Moment hierarchy for the spin-1 Heisenberg model on the trellis lattice with centred squares, J = (1, 1, 1, 1)

Spins 1 sit on the infinite trellis lattice with centred squares. Its 2D cell has three sites (A1, A2, B), and A1(1,0) is A1 shifted by (1,0) cells. Each cell's nine bonds form four symmetry classes:
class 1, J₁ = 1: A1–A1(1,0), A2–A2(1,0) (making chains)
class 2, J₂ = 1: A1–A2(0,−1), A1–A2(1,−1) (making chains)
class 3, J₃ = 1: A1–A2 (making dimers)
class 4, J₄ = 1: A1–B, A1–B(1,0), A2–B, A2–B(1,0) (spokes, making one-dimensional strands)
H = Σ J Sᵢ·Sⱼ counts each bond once, with ħ = 1. Bound the ground-state energy per site, e.

Bounds and proved ranges are rounded outwards (lower ends down, upper ends up). Gaps and percentages come from the printed numbers.

Let c₁, c₂, c₃, c₄ be the means of ⟨S·S⟩ over each class. Then e = (2/3)c₁ + (2/3)c₂ + (1/3)c₃ + (4/3)c₄. Adding angular momenta shows c₁ + 2c₂ ≥ −3 on a triangle (A1, A1(−1,0), A2(0,−1)), c₁ + 2c₄ ≥ −3 on a triangle (A1, B, A1(−1,0)) and c₃ + 2c₄ ≥ −3 on a triangle (A1, A2, B). Multiplying by 1/3, 1/3 and 1/3 and summing gives e ≥ −3.0000.

Any state bounds e from above. These repeat a unit along the given cell vectors, perhaps with commuting or disjoint gates on top, so that interval arithmetic can evaluate them on the infinite lattice.
optimized unit | repeated by | e ≤
twelve unentangled spins | (2,0) (1,−2) | −1.3333
twelve spins with 36 commuting gates exp(−iθSᶻSᶻ), one a bond, in local axes | (2,0) (1,−2) | −1.5982
one 10-site, one 9-site and one 5-site cluster | (4,0) (2,−2) | −1.5412
one 10-site, one 9-site and one 5-site cluster joined by seven 3-site and one 2-site gate | (4,0) (2,−2) | −1.6213

The matrix ⟨P†Q⟩ over any list of operators is positive semidefinite in every state. A ground state averaged over symmetries keeps its energy, so entries can be equated under translations and 4 point operations, and many vanish or coincide by spin symmetries and time reversal. Optimizing over the remaining entries, or moments, is a semidefinite program, whose dual certificate is verified in interval arithmetic. Lists are centred on A1 and B, with 1 included, and reach is the sum of an operator's sites' distances from the centre, in bonds. For example, with A1, A1(1,0), A2(0,−1) as sites 0 to 2, the matrix's real part, summed over components, includes
P \ Q | S₀ | S₁ | S₂ | iS₀×S₁ | iS₀×S₂
S₀ | 2 | c₁ | c₂ | −c₁ | −c₂
S₁ | c₁ | 2 | ⟨S₁·S₂⟩ | c₁ | 0
S₂ | c₂ | ⟨S₁·S₂⟩ | 2 | 0 | c₂
iS₀×S₁ | −c₁ | c₁ | 0 | 4 − c₁ − ⟨(S₀·S₁)²⟩ | 2⟨S₁·S₂⟩ − Re⟨(S₀·S₁)(S₀·S₂)⟩
iS₀×S₂ | −c₂ | 0 | c₂ | 2⟨S₁·S₂⟩ − Re⟨(S₀·S₁)(S₀·S₂)⟩ | 4 − c₂ − ⟨(S₀·S₂)²⟩

rung | operators added (how many at each centre) | moments | e ≥ | relative gap to −1.6213 | uncertified c₁, c₂, c₃, c₄ | seconds
1 | Sᵢ to reach 1 (8+5) | 12 | −2.7982 | 73% | −0.99, −0.81, −1.01, −0.95 | <0.1
2 | Sᵢ to reach 2 (23+17) | 41 | −2.7942 | 72% | −0.92, −0.83, −1.11, −0.94 | <0.1
3 | Sᵢ·Sⱼ on bonds to reach 2 (14+8) | 87 | −2.7942 | 72% | −0.92, −0.83, −1.11, −0.94 | <0.1
4 | Sᵢ×Sⱼ on bonds to reach 3 (36+24) | 316 | −1.9664 | 21% | −0.57, −0.62, −0.64, −0.72 | 0.1
5 | rank-2 SᵢSⱼ on bonds to reach 2 (14+8) | 316 | −1.9664 | 21% | −0.57, −0.62, −0.64, −0.72 | 0.1
6 | products of spins two steps apart to reach 2 (87+42) | 1011 | −1.9006 | 17% | −0.53, −0.61, −0.57, −0.71 | 0.8
7 | three-spin products to reach 2 (84+24) | 1298 | −1.8839 | 16% | −0.53, −0.59, −0.58, −0.71 | 1
8 | Sᵢ to reach 4 (75+67); Sᵢ·Sⱼ on bonds to reach 4 (52+38); rank-2 SᵢSⱼ on bonds to reach 3 (36+24); products of spins two steps apart to reach 3 (189+114) | 4164 | −1.8584 | 15% | −0.52, −0.58, −0.57, −0.70 | 20
Rank 2 is the symmetric traceless part of the tensor product, and pairs two steps apart get all three products. Three-spin products live on connected triples, as Sᵢ(Sⱼ·Sₖ) and Sᵢ·(Sⱼ×Sₖ).

Starting from rung 7's −1.8839, each group of operators is either dropped or extended by one shell, and the extensions' gains were used to choose rung 8:
operators | e ≥ if dropped | next reach (how many) | moments | e ≥ if extended
Sᵢ | −1.9664 | 3 (45+41) | 1798 | −1.8753
Sᵢ·Sⱼ on bonds | −1.9025 | 3 (36+24) | 1475 | −1.8798
Sᵢ×Sⱼ on bonds | −1.9515 | 4 (52+38) | 1666 | −1.8811
rank-2 SᵢSⱼ on bonds | −1.8839 | 3 (36+24) | 1475 | −1.8839
products of spins two steps apart | −1.9271 | 3 (189+114) | 2402 | −1.8724
three-spin products | −1.9006 | not run | – | –
Dropping Sᵢ costs most, 0.0825 or 31% of that rung's gap. Of the extensions that were run, that of products of spins two steps apart gains most, 0.0115 or 4.4% of that rung's gap.

Rung 8 raises the −3.0000 worked out above to −1.8584, with a separate certificate that isn't printed. So −1.8584 ≤ e ≤ −1.6213, which is 0.2880 to 0.5251 below the unentangled state's −1.3333. Diagonalizing 12 sites with periods (3,−1) (1,1) gives an uncertified −1.6969. Minimizing and maximizing a mean under rung 7 and e ≤ −1.6213 bounds it too.
symmetry-averaged mean | rung 8, uncertified | best trial state | proved range
c₁ | −0.515 | −0.536 | −1.273 to 0.692
c₂ | −0.584 | −0.319 | −1.264 to 0.060
c₃ | −0.566 | −0.585 | not run
c₄ | −0.703 | −0.642 | −1.125 to −0.190
S·S on A1–B(1,−1) (2 steps) | 0.512 | not run | −0.728 to 0.971
S·S on A1–A2(1,0) (2 steps) | 0.740 | not run | ≥ −0.250
S·S on A1–A2(2,0) (3 steps) | −0.212 | not run | ≥ −1.539
S·S on A1–B(0,1) (3 steps) | 0.377 | not run | not run
S·S on A1–B(2,1) (4 steps) | 0.314 | not run | not run

At other values of J₃, rung 7 and a state with commuting gates, its repeating unit and angles chosen afresh for each row, give these bounds, beside the rung's uncertified means:
J₃ | e ≥ | e ≤ | relative gap | c₁ | c₂ | c₃ | c₄ | S·S on A1–B(1,−1)
0.25 | −1.8532 | −1.6126 | 15% | −0.05 | −0.89 | 0.45 | −0.95 | 0.78
0.5 | −1.8326 | −1.5505 | 18% | −0.25 | −0.77 | 0.03 | −0.87 | 0.68
0.75 | −1.8457 | −1.5482 | 19% | −0.41 | −0.67 | −0.32 | −0.78 | 0.58
1.25 | −1.9409 | −1.6508 | 18% | −0.61 | −0.54 | −0.78 | −0.64 | 0.48
1.5 | −2.0125 | −1.7166 | 17% | −0.67 | −0.49 | −0.94 | −0.58 | 0.45
2 | −2.1891 | −1.8719 | 17% | −0.73 | −0.44 | −1.17 | −0.47 | 0.39